First hole band in a continuum model of twisted bilayer WSe₂ at 1.5°, with a 40 meV bias

Take a moiré period of 12.7 nm and a mass of 0.43 mₑ, rounded so that a wave p = (h, j), in reciprocal vectors 60° apart, costs 29|p|² = 29(h² + hj + j²) meV. Summing over g = (1, 0), (−1, 1), (0, −1), and with illustrative couplings, one valley's holes see −16 Σ cos(g·r + 128°) + 20 in layer 1 and −16 Σ cos(g·r − 128°) − 20 in layer 2. Tunnelling out of layer 2 multiplies by −13 Σ exp(iq·r), over q = (−1/3, −1/3), (2/3, −1/3), (−1/3, 2/3). Bloch vector k has p = k + G + K in layer 1 and k + G − K in layer 2, with K = (1/3, 1/3). G is any reciprocal vector. With bands E₁(k) ≤ E₂(k) ≤ …, bound the first one's width W and the gap Δ = min E₂ − max E₁, and test whether the band is topological.

Bounds not marked as approximate are rounded outwards (lower ones down, upper ones up), scaled squared distances up and margins down. Percentages and bounds on W and Δ come from the printed numbers.

The potential is at least −67.6 and the tunnelling at most 39 in norm, so H ≥ 29|p|² − 106.6. Using that on the waves beyond a cutoff, in the Schur complement, gives a lower matrix to set against Ritz's. At Γ and ±K, combine each wave with its turns by 120°, which takes (1, 0) to (−1, 1), and by 240°, weighted by 1, ωᵐ and ω²ᵐ, with ω = exp(2πi/3). H conserves this rotation index m, and the waves with |p|² ≤ 1/3 give these small matrices:

k | m | layer: diagonal entry | size of coupling | lowest level ≤ | with more waves
Γ | 0 | 1: 29/3 + 20 − 16 cos 128° ≈ 39.52; 2: 29/3 − 20 − 16 cos 128° ≈ −0.48 | 26 | −13.28 | [−16.82, −16.81]
Γ | 1 | 1: 29/3 + 20 − 16 cos 248° ≈ 35.66; 2: 29/3 − 20 − 16 cos 248° ≈ −4.34 | 13 | −8.19 | [−16.27, −16.26]
Γ | 2 | 1: 29/3 + 20 − 16 cos 8° ≈ 13.82; 2: 29/3 − 20 − 16 cos 8° ≈ −26.18 | 13 | −30.03 | [−36.38, −36.37]
K | 0 | 1: 29/3 + 20 − 16 cos 128° ≈ 39.52; 2: −20 | 13√3 | −27.55 | [−37.87, −37.86]
K | 1 | 1: 29/3 + 20 − 16 cos 8° ≈ 13.822 | – | 13.83 | [−7.41, −7.40]
K | 2 | 1: 29/3 + 20 − 16 cos 248° ≈ 35.6604 | – | 35.67 | [−9.43, −9.42]
−K | 0 | 1: 20; 2: 29/3 − 20 − 16 cos 128° ≈ −0.48 | 13√3 | −14.97 | [−19.65, −19.64]
−K | 1 | 2: 29/3 − 20 − 16 cos 8° ≈ −26.178 | – | −26.17 | [−36.23, −36.22]
−K | 2 | 2: 29/3 − 20 − 16 cos 248° ≈ −4.3396 | – | −4.33 | [−14.96, −14.95]

In the whole zone |k| ≤ 1/√3, and one lower matrix serves for all levels below −8 if the omitted waves lie higher:

waves | omitted waves at least | upper − lower for E₁ and E₂ at the corners
24 | 29(√(13/3) − 1/√3)² − 106.6 ≈ −41 | no bound
42 | 29(√(19/3) − 1/√3)² − 106.6 ≈ 2 | up to about 8.9
72 | 29(√(31/3) − 1/√3)² − 106.6 ≈ 95 | up to about 0.012
108 | 29(√(49/3) − 1/√3)² − 106.6 ≈ 241 | up to about 4.7×10⁻⁵

The rotations and a mirror with complex conjugation leave 1/6 of the zone, a triangle with corners Γ = (0, 0), K′ = (2/3, −1/3) and K = (1/3, 1/3) (K′ is equivalent to −K). Cut it into cells, and let μ ≤ E₁ be the lower matrix's least eigenvalue. For any point c, μ − 29|k − c|² is concave in k, so its least value at the corners bounds the whole cell. With rounded entries, four triangles give E₁ ≥ −39.09:

corners | μ there | c | 29 × squared distance to c | least difference
Γ, (1/3, −1/6), (1/6, 1/6) | −36.38, −36.50, −37.08 | (0.17, 0.04) | 1.09, 1.04, 0.46 | −37.54
(1/6, 1/6), (1/3, −1/6), K | −37.08, −36.50, −37.87 | (0.33, 0.13) | 0.64, 2.53, 1.22 | −39.09
(1/3, −1/6), (1/2, 0), K | −36.50, −37.04, −37.87 | (0.33, 0.13) | 2.53, 0.69, 1.22 | −39.09
(1/3, −1/6), K′, (1/2, 0) | −36.50, −36.23, −37.04 | (0.48, −0.11) | 0.96, 1.25, 0.43 | −37.48

From above, freeze each cell's lowest state at its centre. Its energy is convex in k, so the corners prove E₁ ≤ −34.30:

corners | frozen state's energy there
Γ, (1/3, −1/6), (1/6, 1/6) | −35.43, −35.70, −36.08
(1/6, 1/6), (1/3, −1/6), K | −36.88, −34.33, −36.40
(1/3, −1/6), (1/2, 0), K | −34.30, −36.83, −36.43
(1/3, −1/6), K′, (1/2, 0) | −35.66, −35.24, −36.02

E₂ is bounded from below like E₁, after adding to the lower matrix a large multiple of the projector on the centre's lowest state, which has rank one. Conversely, E₁ ≤ −37.86129 at K, E₁ ≥ −36.22303 at −K and E₂ ≤ −19.64449 at K′, so Δ ≤ 16.57854 and W ≥ 1.63826. The slack is the distance to that, as a share of it. Now bisect the worst cell repeatedly, each half keeping its parent's bound if that is better. Here the corner values and distances aren't rounded.

triangles, at most | min E₁ ≥ | max E₁ ≤ | min E₂ ≥ | W ≤ | slack | time
4 | −39.06 | −34.30 | −20.44 | 4.76 | 191% | 0.2 s
16 | −37.88 | −35.96 | −19.76 | 1.92 | 17% | 1.0 s
64 | −37.86130 | −36.22260 | −19.64451 | 1.63870 | 0.027% | 4.2 s

So 1.63826 ≤ W ≤ 1.63870 and 16.57809 ≤ Δ ≤ 16.57854 meV. The band is isolated, with Δ/W ≥ 10, and has m = 2, 0 and 1 at Γ, K and −K. Up to sign, their sum is the Chern number modulo 3, so that is a multiple of 3, perhaps zero.

As the bias (half of which is added to layer 1, and half taken from the last layer) varies from its 40 meV, these are the lowest state's m and the least margin by which it lies below the next:

bias | Γ | K | −K
0 | 2, by 8.2 | 0, by 3.3 | 0, by 3.3
5 | 2, by 9.3 | 0, by 7.2 | 1, by 0.29
15 | 2, by 15 | 0, by 15 | 1, by 6.8
40 | 2, by 19 | 0, by 28 | 1, by 16
80 | 2, by 22 | 0, by 30 | 1, by 21

So bands 1 and 2 touch at −K between 0 and 5.